Two-electron density-matrix bounds for singlet ozone (O₃) with O1–O2 at 2.5 Å, (12e, 9o)

The model geometry, chosen for the singlet, is C2v, with these bond lengths in Å: O1–O2, O2–O3 1.23. Angle: O1–O2–O3 119°. From there O1–O2 is set to 2.5 Å, the pieces moving rigidly. H is the Coulomb Hamiltonian of 12 electrons in the 9 natural orbitals of a ¹A′ CASSCF/cc-pVDZ solution, with 6 inner orbitals (6 a′) kept full. This finite model is defined by its integrals in double precision, and its lower bounds say nothing about the continuum.

Orbitals (Cs labels; main atomic weights):
1 (a′): mainly s; O2 2s 42%, O3 2s 39%
2 (a″): π(O2–O3); O2 2p 51%, O3 2p 49%
3 (a′): in-plane π(O2–O3); O2/O3 2p 100%
4 (a′): σ(O2–O3); O2/O3 2p 98%
5 (a′): σ(O1–O2); O1 2p 44%, O3 2p 29%
6 (a″): mixed π; O3 2p 38%, O2 2p 36%
7 (a″): π*(O1–O2); O1 2p 74%, O2 2p 13%
8 (a′): σ*(O1–O2); O1 2p 55%, O2 2p 24%
9 (a′): σ*(O2–O3); O2/O3 2p 77%, O2/O3 2s 19%

The determinant Φ with occupations |222222000⟩ lies at −223.7359 hartree. E is H's lowest singlet eigenvalue, in millihartree (mEh) from there, and −E will be called the correlation energy. How closely does each positivity condition bound E, and what does it forbid?

Energy bounds are rounded outwards (lower ones down, upper ones up). The gaps and percentages that follow come from the printed numbers, and are rounded down where marked ≥.

⟨H⟩ is linear in the one- and two-electron density matrices (the moments), so its minimum under conditions that every state obeys is a lower bound, here certified in interval arithmetic. The minimizing moments are called the optimum. With annihilators a, occupations n = a†a and their total N, ⟨B†B⟩ ≥ 0 for any linear combination B of monomials aa (D), a†a† (Q) or a†a (G). For aaa (T1) or a†aa (T2), the three-electron terms cancel in ⟨B†B + BB†⟩ ≥ 0. The moments are spin-invariant, and obey the sum rules ⟨X(N − 12)⟩ = ⟨XS_z⟩ = 0 for X = 1 or a†a. So the 12 electrons form 21 singlet and 45 triplet pairs, and the 6 holes 6 and 9. The 918 distinct moments fill blocks of these sizes.
operators | A′ | A″
D, Q, spin 0 | 27 | 18
D, Q, spin 1 | 18 | 18
G, spin 0 | 45 | 36
G, spin 1 | 45 | 36
T1, spin 1/2 | 124 | 116
T1, spin 3/2 | 38 | 46
T2, spin 1/2 | 378 | 351
T2, spin 3/2 | 162 | 162

H couples Φ by V = 398 mEh to a function with occupations |222211110⟩ that lies Δ = 321 above it, so those two alone reach about Δ/2 − √(V² + Δ²/4) = −269. Full CI (1,292 ¹A′ functions) gives a state Ψ with the leading weights |222211110⟩ 0.221, |222222000⟩ 0.173, |222220200⟩ 0.152, |222202020⟩ 0.114, |222200220⟩ 0.104, |222221100⟩ 0.097 and occupations 1.997, 1.959, 1.959, 1.955, 1.167, 1.062, 0.978, 0.873, 0.049. With such a weight, Φ may lie well above the Hartree–Fock determinant, which would make relative gaps look smaller. Ψ proves E ≤ −763.423 and is numerically exact, so a lower bound's gap to that is its own slack. Among cheaper upper bounds, CISD (102 functions) gives −606, CISDT (394 functions) gives −674 and CISDTQ (879 functions) gives −751.9.

In the ladder, Pauli caps each spin orbital at one electron. An eigenvalue is the least value of a condition's mean square over B with coefficients of norm 1, and the last column has those below −10⁻⁵ of the next two conditions, at each optimum.
conditions | E ≥ | gap | gap over −E | seconds | eigenvalues
D | −9522 | 8758.577 | 1147% | 1 | Q −5.0, G −30
D+Pauli | −9050 | 8286.577 | 1085% | 1.1 | Q −1.0, G −9.7
DQ | −2083 | 1319.577 | 173% | 1 | G −1.1, T1 −0.50
DG | −858.0 | 94.577 | 12% | 1.5 | Q −0.25, T1 −0.23
DQG | −778.58 | 15.157 | 2.0% | 1.8 | T1 −0.067, T2 −0.12
DQG+T1 | −775.69 | 12.267 | 1.6% | 3.7 | T2 −0.015
DQG+T2 | −765.172 | 1.749 | 0.23% | 30 | –
DQG+T1+T2 | −765.172 | 1.749 | 0.23% | 32 | –

D alone lets orbital 4 [σ(O2–O3)] hold 5.00 electrons, and Pauli closes 5.4% of the D gap.

The D+Pauli optimum violates Q, for example on orbital 4 [σ(O2–O3)]. For B = a†₄↑a†₄↓, B†B = (1−n₄↑)(1−n₄↓) = 1 − n₄↑ − n₄↓ + n₄↑n₄↓ has the mean 0.010 in Ψ, but −0.974 in that optimum. In all, Q closes 84% of the D+Pauli gap. Imposing this inequality alone gives E ≥ −9007, or 0.6% of the gain from Q.

The DQ optimum violates G, for example on orbitals 6 [mixed π], 7 [π*(O1–O2)], 8 [σ*(O1–O2)] and 9 [σ*(O2–O3)]. Take B₁ = a†₇↓a₈↓ and B₂ = a†₆↑a₉↑.
rounded mean of | Ψ | DQ
B₁†B₁ = (1−n₇↓)n₈↓ = n₈↓ − n₇↓n₈↓ | 0.249 | 0.141
B₂†B₂ = (1−n₆↑)n₉↑ = n₉↑ − n₆↑n₉↑ | 0.009 | 0.040
B₁†B₂ = a†₈↓a₇↓a†₆↑a₉↑ = −a†₆↑a†₈↓a₉↑a₇↓ | 0.000 | −0.205
In the last column the cross term's size exceeds the Cauchy–Schwarz limit √(0.141×0.040) = 0.075. For B = B₁ + B₂, ⟨B†B⟩ = 0.141 + 0.040 − 2×0.205 = −0.229, against 0.258 in Ψ. In all, G closes 99% of the DQ gap. Imposing this 2×2 block alone gains next to nothing. All of G on these 4 orbitals gives E ≥ −2077, or 0.5% of the gain from G.

The DG optimum violates Q, for example on orbitals 3 [in-plane π(O2–O3)], 5 [σ(O1–O2)] and 8 [σ*(O1–O2)]. Take B₁ = a†₈↑a†₈↓, B₂ = a†₅↑a†₅↓ and B₃ = a†₃↑a†₃↓.
rounded mean of | Ψ | DG
B₁†B₁ = (1−n₈↑)(1−n₈↓) = 1 − n₈↑ − n₈↓ + n₈↑n₈↓ | 0.432 | 0.516
B₂†B₂ = (1−n₅↑)(1−n₅↓) = 1 − n₅↑ − n₅↓ + n₅↑n₅↓ | 0.290 | 0.320
B₃†B₃ = (1−n₃↑)(1−n₃↓) = 1 − n₃↑ − n₃↓ + n₃↑n₃↓ | 0.000 | −0.001
B₁†B₂ = a₈↓a₈↑a†₅↑a†₅↓ = a†₅↑a†₅↓a₈↓a₈↑ | −0.354 | −0.421
B₁†B₃ = a₈↓a₈↑a†₃↑a†₃↓ = a†₃↑a†₃↓a₈↓a₈↑ | −0.007 | −0.092
B₂†B₃ = a₅↓a₅↑a†₃↑a†₃↓ = a†₃↑a†₃↓a₅↓a₅↑ | 0.006 | −0.059
The last column's −0.001 for B₃ is already impossible, and the cross terms make it worse. For B = B₁ + B₂ + B₃, ⟨B†B⟩ = 0.516 + 0.320 − 0.001 − 2×0.421 − 2×0.092 − 2×0.059 = −0.309, against 0.012 in Ψ. In all, Q closes 84% of the DG gap. Imposing this 3×3 block alone gives E ≥ −857.1, or 1.1% of the gain from Q. All of Q on these 3 orbitals gives E ≥ −847.4, or 13% of that gain.

The DQG optimum violates T1, for example on orbitals 5 [σ(O1–O2)], 6 [mixed π], 7 [π*(O1–O2)] and 8 [σ*(O1–O2)]. Take B₁ = a₇↓a₇↑a₅↑ and B₂ = a₈↓a₇↑a₆↑ (braces are anticommutators).
rounded mean of | Ψ | DQG
{B₁†, B₁} = n₅↑n₇↑n₇↓ + (1−n₅↑)(1−n₇↑)(1−n₇↓) = 1 − n₅↑ − n₇↑ − n₇↓ + n₅↑n₇↑ + n₅↑n₇↓ + n₇↑n₇↓ | 0.284 | 0.362
{B₂†, B₂} = n₆↑n₇↑n₈↓ + (1−n₆↑)(1−n₇↑)(1−n₈↓) | 0.160 | 0.019
{B₁†, B₂} = [n₇↑ + (1−n₇↑)]a†₅↑a†₇↓a₈↓a₆↑ = a†₅↑a†₇↓a₈↓a₆↑ | 0.202 | 0.137
In the last column the cross term's size exceeds the Cauchy–Schwarz limit √(0.362×0.019) = 0.083. For B = B₁ − 2B₂, ⟨B†B + BB†⟩ = 0.362 + 4×0.019 − 4×0.137 = −0.110, against 0.116 in Ψ. In all, T1 closes 19% of the DQG gap. Imposing this 2×2 block alone gives E ≥ −778.53, or 1.7% of the gain from T1. All of T1 on these 4 orbitals gives E ≥ −778.04, or 19% of that gain.

The DQG optimum violates T2, for example on orbitals 5 [σ(O1–O2)], 6 [mixed π], 7 [π*(O1–O2)] and 8 [σ*(O1–O2)]. Take B₁ = a†₈↓a₇↓a₆↑ and B₂ = a†₅↑a₇↑a₆↑.
rounded mean of | Ψ | DQG
{B₁†, B₁} = n₆↑n₇↓(1−n₈↓) + (1−n₆↑)(1−n₇↓)n₈↓ = n₈↓ + n₆↑n₇↓ − n₆↑n₈↓ − n₇↓n₈↓ | 0.114 | 0.114
{B₂†, B₂} = (1−n₅↑)n₆↑n₇↑ + n₅↑(1−n₆↑)(1−n₇↑) | 0.154 | 0.016
{B₁†, B₂} = [n₆↑ + (1−n₆↑)]a†₅↑a†₇↓a₈↓a₇↑ = a†₅↑a†₇↓a₈↓a₇↑ | 0.113 | 0.085
In the last column the cross term's size exceeds the Cauchy–Schwarz limit √(0.114×0.016) = 0.043. For B = B₁ − B₂, ⟨B†B + BB†⟩ = 0.114 + 0.016 − 2×0.085 = −0.040, against 0.042 in Ψ. In all, T2 closes 88% of the DQG gap. Imposing this 2×2 block alone gives E ≥ −778.50, or 0.6% of the gain from T2. All of T2 on these 4 orbitals gives E ≥ −778.01, or 4.3% of that gain.

The DQG+T1 optimum violates T2, for example on orbitals 4 [σ(O2–O3)] and 9 [σ*(O2–O3)]. For B = a†₉↓a₉↑a₄↑, {B†, B} = n₄↑n₉↑(1−n₉↓) + (1−n₄↑)(1−n₉↑)n₉↓ = n₉↓ + n₄↑n₉↑ − n₄↑n₉↓ − n₉↑n₉↓ has the mean 0.0016 in Ψ, but −0.0015 in that optimum. In all, T2 closes 86% of the DQG+T1 gap. Imposing this inequality alone gives E ≥ −775.26, or 4.1% of the gain from T2. All of T2 on these 2 orbitals gives E ≥ −775.26, or 4.1% of that gain.

The optima's moments, here and above, are uncertified. In this selection, n with no arrow counts both spins, and S is an orbital's spin.
rounded mean of | Ψ | DQG+T1+T2 | DQG+T1 | DQG | DQ
n₁ | 1.997 | 1.997 | 1.993 | 1.995 | 1.967
n₂ | 1.959 | 1.957 | 1.953 | 1.953 | 1.823
n₃ | 1.959 | 1.956 | 1.953 | 1.950 | 1.799
n₄ | 1.955 | 1.953 | 1.950 | 1.948 | 1.708
n₅ | 1.167 | 1.177 | 1.192 | 1.214 | 1.173
n₆ | 1.062 | 1.079 | 1.090 | 1.087 | 1.171
n₇ | 0.978 | 0.966 | 0.958 | 0.971 | 1.023
n₈ | 0.873 | 0.864 | 0.852 | 0.826 | 1.033
n₉ | 0.049 | 0.052 | 0.059 | 0.057 | 0.304
a†₈↑a†₈↓a₅↓a₅↑ | −0.354 | −0.366 | −0.375 | −0.435 | −0.304
a†₇↑a†₇↓a₆↓a₆↑ | −0.283 | −0.291 | −0.301 | −0.347 | −0.288
a†₉↑a†₉↓a₄↓a₄↑ | −0.093 | −0.095 | −0.102 | −0.105 | −0.252
S₆·S₈ | −0.132 | −0.099 | −0.068 | −0.035 | −0.182
S₅·S₇ | −0.130 | −0.096 | −0.068 | −0.038 | −0.221

So −765.172 ≤ E ≤ −763.423. CISD provably holds at least 606/778.58 ≥ 77.8% of the correlation energy by DQG, and 606/765.172 ≥ 79.1% by DQG+T1+T2.